The order of the low levels of B₃¹³⁺ (isosceles triangle with apex angle 90°, R = 1 bohr)

Two electrons move in the continuum around fixed nuclei: B(1) and B(3) are each a distance R from B(2), at an angle of 90°, where R = 1. In atomic units Ĥ = h₁ + h₂ + 1/r₁₂, with h = −∇²/2 − 5/r_B(1) − 5/r_B(2) − 5/r_B(3). Energies omit the nuclear repulsion, 2·25/1 + 25/1.4142 ≈ 67.678. The point group is C2v, with B(1) at (0, 0.71, −0.24), B(2) at (0, 0, 0.47) and B(3) at (0, −0.71, −0.24). Levels are numbered 1¹A₁, 2¹A₁, … in each sector. How much of their order can be proved?

Bounds are rounded outwards (lower ones down, upper ones up). Gaps come from the printed numbers.

The states of h below −5.74 are counted by the eigenvalues above 1 of its Birman–Schwinger kernel. Expanding that in 1950 Sturmians, with a bound on the rest, shows that eigenvalue number 26 is at most 0.982, so there are only 25: 11×a₁ + 6×b₂ + 5×b₁ + 3×a₂. Gaussian orbitals |i⟩ approximate those, and 2×b₁ + 4×b₂ + 5×a₁ + a₂ more allow for correlation. Bounds on their residuals prove h ≥ Σ eᵢ|i⟩⟨i| − 5.74(1 − P), where P projects on all 37. These are the main ones used below, with their radius about the centre of charge, their mean inverse distance from each kind of centre (which shows where they sit) and their e:

orbital | √⟨r²⟩ | ⟨1/r_B(1)⟩ | ⟨1/r_B(2)⟩ | e
1a₁ | 0.582 | 1.34 | 4.09 | −22.984
1b₂ | 0.789 | 2.88 | 1.04 | −21.101
2a₁ | 0.756 | 2.52 | 2.02 | −20.838
3a₁ | 0.722 | 1.45 | 1.49 | −12.836
1b₁ | 0.82 | 1.07 | 1.41 | −12.515
2b₂ | 0.87 | 1.22 | 1.61 | −11.805

Without repulsion a configuration has its bare energy, the sum of its e. A state with an electron outside P is only known to lie above −22.984 − 5.74 = −28.724, a ceiling on every bound from these orbitals. Bazley's projection restores part of the repulsion: by Cauchy–Schwarz, 1/r₁₂ is at least the operator that is (Q r₁₂ Q)⁻¹ on a set Q of configurations and 0 elsewhere, so that replacement lowers every level. Here Q holds all 1369 products, and the true Ĥ in the same space gives upper bounds (46 s). Each gap is relative to the level's distance below the one-electron ion at −22.961.

level | leading configuration (uncertified) | its bare energy | lower | upper | gap
1¹A₁ | (1a₁)² 84% | −22.984 − 22.984 = −45.968 | −44.110 | −43.973 | 0.65%
1³B₂ | 1a₁ 1b₂ over 99% | −22.984 − 21.101 = −44.085 | −43.102 | −43.019 | 0.41%
1¹B₂ | 1a₁ 1b₂ 95% | −22.984 − 21.101 = −44.085 | −42.831 | −42.735 | 0.49%
1³A₁ | 1a₁ 2a₁ over 99% | −22.984 − 20.838 = −43.822 | −42.773 | −42.693 | 0.41%
2¹A₁ | 1a₁ 2a₁ 64% | −22.984 − 20.838 = −43.822 | −41.962 | −41.736 | 1.2%
2³B₂ | 1b₂ 2a₁ over 99% | −21.101 − 20.838 = −41.939 | −41.134 | −41.029 | 0.58%
3¹A₁ | (2a₁)² 39% | −20.838 − 20.838 = −41.676 | −40.941 | −40.755 | 1.0%
2¹B₂ | 1b₂ 2a₁ 94% | −21.101 − 20.838 = −41.939 | −39.464 | −39.080 | 2.4%
4¹A₁ | (2a₁)² 53% | −20.838 − 20.838 = −41.676 | −39.428 | −39.050 | 2.3%
2³A₁ | 1a₁ 3a₁ 99% | −22.984 − 12.836 = −35.820 | −34.625 | −34.560 | 0.56%
5¹A₁ | 1a₁ 3a₁ 96% | −22.984 − 12.836 = −35.820 | −34.444 | −34.320 | 1.1%
1³B₁ | 1a₁ 1b₁ 99% | −22.984 − 12.515 = −35.499 | −34.331 | −34.282 | 0.43%
1¹B₁ | 1a₁ 1b₁ 98% | −22.984 − 12.515 = −35.499 | −34.192 | −34.104 | 0.79%
3³B₂ | 1a₁ 2b₂ 98% | −22.984 − 11.805 = −34.789 | −33.551 | −33.489 | 0.59%
3¹B₂ | 1a₁ 2b₂ 96% | −22.984 − 11.805 = −34.789 | −33.372 | −33.243 | 1.3%
4³B₂ | 1b₂ 3a₁ 99% | −21.101 − 12.836 = −33.937 | −32.793 | −32.700 | 0.95%

The same calculation puts every other level at −32.647 or above, so exactly 9·1 + 7·3 = 30 states lie lower, counting each level's spin and spatial degeneracy. The proved order is 1¹A₁ < 1³B₂ < {1¹B₂, 1³A₁} < 2¹A₁ < 2³B₂ < 3¹A₁ < {2¹B₂, 4¹A₁} < 2³A₁ < {5¹A₁, 1³B₁} < 1¹B₁ < 3³B₂ < 3¹B₂ < 4³B₂, with overlapping enclosures in braces.

Separate Temple–Lehmann bounds with correlated Gaussians narrow 1¹A₁ to [−43.97830, −43.977615], 1³B₂ to [−43.021858, −43.021430], 1¹B₂ to [−42.738231, −42.737994], 2¹A₁ to [−41.7454, −41.7442], 3¹A₁ to [−40.7640, −40.7625] and 4¹A₁ to [−39.0682, −39.0658]. That sharpens the order to 1¹A₁ < 1³B₂ < {1³A₁, 1¹B₂} < 2¹A₁ < 2³B₂ < 3¹A₁ < 2¹B₂ < 4¹A₁ < 2³A₁ < {5¹A₁, 1³B₁} < 1¹B₁ < 3³B₂ < 3¹B₂ < 4³B₂.

Where one configuration makes up at least half of both a triplet and a singlet of the same symmetry, the best of these enclosures test Hund's rule. The means are those of the pure configuration in each spin:

configuration | levels | ⟨r₁₂⟩ | ⟨1/r₁₂⟩ | singlet − triplet | lower level
1a₁ 1b₂ | 1³B₂, 1¹B₂ | 1.09, 0.888 | 1.00, 1.47 | [0.283199, 0.283864] | triplet
1a₁ 2a₁ | 1³A₁, 2¹A₁ | 1.02, 0.788 | 1.06, 2.06 | [0.9476, 1.0288] | triplet
1b₂ 2a₁ | 2³B₂, 2¹B₂ | 1.33, 0.570 | 0.805, 2.73 | [1.565, 2.054] | triplet
1a₁ 3a₁ | 2³A₁, 5¹A₁ | 0.923, 0.865 | 1.26, 1.56 | [0.116, 0.305] | triplet
1a₁ 1b₁ | 1³B₁, 1¹B₁ | 0.951, 0.874 | 1.23, 1.46 | [0.090, 0.227] | triplet
1a₁ 2b₂ | 3³B₂, 3¹B₂ | 0.906, 0.845 | 1.32, 1.63 | [0.117, 0.308] | triplet